Particular solutions in a convex pentagon

The vertices are A(0, 0), B(8, 0), C(8, 2), D(3, 2) and E(0, 1), anticlockwise. Enclose the lowest eigenvalues of the continuum −∇² with hard walls.

Bounds are rounded outwards (lower ones down, upper ones up), and the relative error ε is rounded up.

In polar coordinates about a corner, with θ = 0 on the next side and continuous across the polygon, write [ν] = J_ν(1.65r) sin νθ. If ν is a multiple of 180°/angle, this vanishes on both adjacent sides. The sum u of the terms below solves −∇²u = 1.65²u exactly, and is fitted to be small on the walls. Every fit starts from an accurate finite-element estimate of the level.

corner | angle | terms | r, θ at (5, 1) | value there
A | 90° | −0.01[2] − 0.54[4] + 1.01[6] | 5.099, 11.3° | 0.3526
B | 90° | 0.54[2] + 0.71[4] | 3.162, 71.6° | −0.2808
C | 90° | 0.51[2] + 1.31[4] | 3.162, 18.4° | 0.4931
D | 161.57° | 1.21[1.114] − 0.15[2.228] + 0.55[3.342] − 0.7[4.456] + 0.43[5.571] | 2.236, 135.0° | 0.4357
E | 108.43° | −0.17[1.660] − 0.13[3.320] + 0.31[4.980] | 5.000, 90.0° | −0.0012

side | u at its midpoint, corner by corner | proved bound on its size along the side
AB | −0.0318 − 0.0376 + 0.0723 = 0.0029 | 0.012
BC | −0.0891 + 0.0164 + 0.0747 = 0.0020 | 0.0061
CD | 0.1921 − 0.1474 − 0.0449 = −0.0002 | 0.0085
DE | −0.0303 + 0.0401 − 0.0139 = −0.0041 | 0.0090
EA | −0.0499 + 0.1153 − 0.0624 = 0.0030 | 0.0050

On the disc of radius 1 about (5, 1), the angular mean of u is 0.999 J₀(1.65r), whose square integrates to 0.999²π×1²(J₀² + J₁²), with J₀ = 0.427 and J₁ = 0.574 at the rim. So ‖u‖ ≥ 1.26. Then ε = (wall maximum)√area/‖u‖ ≤ 0.012√14.5/1.26 ≤ 0.037, and Moler–Payne puts a level between 1.65²/(1 ± ε), in [2.62, 2.83]. It is λ₁, since finite elements prove λ₂ ≥ 3.40. Longer sums, with the wavenumber refitted, give:

terms | relative error ε | lower | upper | time
16 | 0.030 | 2.63 | 2.80 | 0.1 s
24 | 0.0025 | 2.709 | 2.723 | 0.2 s
32 | 0.00019 | 2.7154 | 2.7165 | 0.2 s
40 | 4.0×10⁻⁵ | 2.71582 | 2.71605 | 0.4 s
48 | 7.3×10⁻⁵ | 2.71573 | 2.71614 | 0.4 s

With one corner left out and all 32 terms placed at the others, ε is 0.043 without D (ν = 1.114), 0.00067 without E (ν = 1.660), 0.00019 without A (ν = 2), 0.00015 without B (ν = 2) and 0.00014 without C (ν = 2).

Higher levels are enclosed in the same way, and numbered by finite-element bounds on their neighbours.

level | the one before ≤ | the next ≥ | ε, 48 terms | enclosure
2 | 2.72 | 4.46 | 0.0012 | 3.4284 to 3.4367
3 | 3.44 | 5.71 | 0.00019 | 4.5125 to 4.5143
4 | 4.52 | 7.14 | 0.0089 | 5.74 to 5.85